Where are the electrons of Th⁹⁺?

The thorium ion Th⁹⁺ has 81 electrons and a fixed nucleus, with H = Σᵢ(−½∇ᵢ² − 90/rᵢ) + W (continuum, nonrelativistic, atomic units), where W sums 1/rᵢⱼ over 3240 pairs. Let n count the electrons within R of the nucleus. Bound ⟨n⟩ in an exact ground state, of energy E, for R = 0.022, 0.076, 0.2, 0.58 and 1.9 bohr.

Bounds are rounded outwards (lower ones down, upper ones up). The gap and percentages come from the printed numbers.

The Hartree–Fock determinant [Xe] 4f¹⁴ 5d¹⁰ 6s² 6p ²P° gives E ≤ −24342. So for any number t, a lower bound L on H + tn gives, in the ground state, t⟨n⟩ ≥ L − E ≥ L + 24342. Smearing the 81 electrons to Gaussians of width s lowers their repulsion, and their difference from a screening charge (charges q shaped like exp(−r²/a²)) has a positive Coulomb energy. Dropping that square gives Onsager's inequality W ≥ Σᵢu(rᵢ) − D, with u(r) = maxₛ[Σq erf(r/√(a² + s²))/r − 1/(√(2π)s)] and D = ΣΣqq′/√(π(a² + a′²)). That leaves independent electrons, whose lowest levels we add up. At t = 0, (q, a) = (3.5, 0.023), (14.6, 0.083), (35.2, 0.26), (27, 0.71) gives D ≤ 9065.33 (the unrounded sum of self-energies near 212, 1025, 1901, 410 and cross terms near 669, 533, 150, 2125, 622, 1418). At a few radii, with one term for each Gaussian and the smeared electron's self-energy last, adding the terms as rounded:

r | best s | u(r) | screened charge 90 − ru
0.01 | 0.012 | 145 + 196 + 153 + 43 − 33 = 504 | 85.0
0.03 | 0.017 | 101 + 187 + 152 + 43 − 23 = 460 | 76.2
0.1 | 0.036 | 35.0 + 128.8 + 144.3 + 42.6 − 11.1 = 339.6 | 56.0
0.3 | 0.084 | 11.7 + 48.7 + 103.2 + 40.2 − 4.7 = 199.1 | 30.3
1 | 0.31 | 3.50 + 14.60 + 35.18 + 25.17 − 1.29 = 77.16 | 12.8
3 | 1.2 | 1.17 + 4.86 + 11.73 + 8.98 − 0.33 = 26.41 | 10.8

Lower bounds on the filled levels of −½∇² − 90/r + u are 1s² −3562.17, 2s² −623.47, 2p⁶ −604.73, 3s² −161.17, 3p⁶ −151.63, 3d¹⁰ −133.28, 4s² −44.19, 4p⁶ −39.73, 4d¹⁰ −31.28, 4f¹⁴ −19.63, 5s² −13.36, 5p⁶ −11.62, 5d¹⁰ −8.53, 6s² −5.59, 6p −4.98, so E ≥ −15676.86 − 9065.33 ≥ −24743. That gap, 401 or 1.6% of the upper bound's size, gets divided by t, so t can't be small, while a large t distorts the atom.

The term tn is a barrier of radius R for t > 0, which bounds the count from below, and a well for t < 0, which bounds it from above. The screening is refitted each time. The table has the best t tried from a round series, and, if that gives information, a smaller and a larger one.

R | t | L | count
0.022 | 1000 | −22882 | ≥ 1.4
0.022 | 2000 | −21258 | ≥ 1.5
0.022 | 5000 | −18244 | ≥ 1.2
0.022 | −700 | −26190 | ≤ 2.7
0.022 | −1500 | −28013 | ≤ 2.5
0.022 | −3000 | −32097 | ≤ 2.6
0.076 | 150 | −23298 | ≥ 6.9
0.076 | 300 | −21983 | ≥ 7.8
0.076 | 700 | −19255 | ≥ 7.2
0.076 | −150 | −26327 | ≤ 13.3
0.076 | −300 | −28076 | ≤ 12.5
0.076 | −700 | −33684 | ≤ 13.4
0.2 | 70 | −22875 | ≥ 20.9
0.2 | 150 | −21022 | ≥ 22.1
0.2 | 300 | −18684 | ≥ 18.8
0.2 | −50 | −26211 | ≤ 37.4
0.2 | −100 | −27836 | ≤ 35.0
0.2 | −200 | −31592 | ≤ 36.3
0.58 | 20 | −23572 | ≥ 38.5
0.58 | 50 | −22083 | ≥ 45.1
0.58 | 100 | −20327 | ≥ 40.1
0.58 | −20 | −25994 | ≤ 82.6 (no information)
0.58 | −50 | −28086 | ≤ 74.9
0.58 | −100 | −31964 | ≤ 76.3
1.9 | 20 | −23295 | ≥ 52.3
1.9 | 50 | −21549 | ≥ 55.8
1.9 | 100 | −19357 | ≥ 49.8
1.9 | −700 | −81440 | ≤ 81.6 (no information)

For the barrier of height 50 and radius 0.58, (q, a) = (2.8, 0.02), (11.5, 0.07), (19.6, 0.18), (46.3, 0.77) gives D ≤ 7292.02 and, per electron, the lower bounds 1s² −3549.68, 2s² −612.31, 2p⁶ −593.69, 3s² −146.63, 3p⁶ −137.54, 3d¹⁰ −120.27, 4s² −22.67, 4p⁶ −19.26, 4d¹⁰ −13.70, 5s² −13.18, 5p⁶ −10.98, 4f¹⁴ −7.96, 5d¹⁰ −6.55, 6s² −5.61, 6p −5.00, so H + tn ≥ −14790.62 − 7292.02 ≥ −22083. Hence ⟨n⟩ ≥ (−22083 + 24342)/50 ≥ 45.1. Keeping the screening of t = 0 would give only 35.9.

For the well of depth 50 and radius 0.58, (q, a) = (2.4, 0.019), (9.2, 0.061), (17.3, 0.15), (51.9, 0.37) gives D ≤ 10537.44 and, per electron, the lower bounds 1s² −3582.65, 2s² −646.20, 2p⁶ −627.12, 3s² −187.25, 3p⁶ −177.47, 3d¹⁰ −158.48, 4s² −75.54, 4p⁶ −70.92, 4d¹⁰ −62.11, 4f¹⁴ −49.77, 5s² −23.91, 5p⁶ −21.68, 5d¹⁰ −17.94, 5g³ −17.14, so H + tn ≥ −17547.74 − 10537.44 ≥ −28086. Hence ⟨n⟩ ≤ (−28086 + 24342)/(−50) ≤ 74.9. Keeping the screening of t = 0 would give only 77.1.

Taking the best rows, and that the count lies between 0 and 81:

R | subshells with ⟨r⟩ < R | determinant's count | certified count | enclosed charge 90 − ⟨n⟩
0.022 | 1s | 2.0 | 1.5 to 2.5 | 87.5 to 88.5
0.076 | 1s 2s 2p | 10.0 | 7.8 to 12.5 | 77.5 to 82.2
0.2 | 1s 2s 2p 3s 3p 3d | 27.8 | 22.1 to 35.0 | 55.0 to 67.9
0.58 | 1s 2s 2p 3s 3p 3d 4s 4p 4d 4f | 60.0 | 45.1 to 74.9 | 15.1 to 44.9
1.9 | 1s 2s 2p 3s 3p 3d 4s 4p 4d 4f 5s 5p 5d 6s 6p | 80.1 | 55.8 to 81.0 | 9.0 to 34.2

The intervals span 50%, 47%, 46%, 50% and 31% of the determinant's counts. On average at most 25.2 electrons lie beyond 1.9 bohr.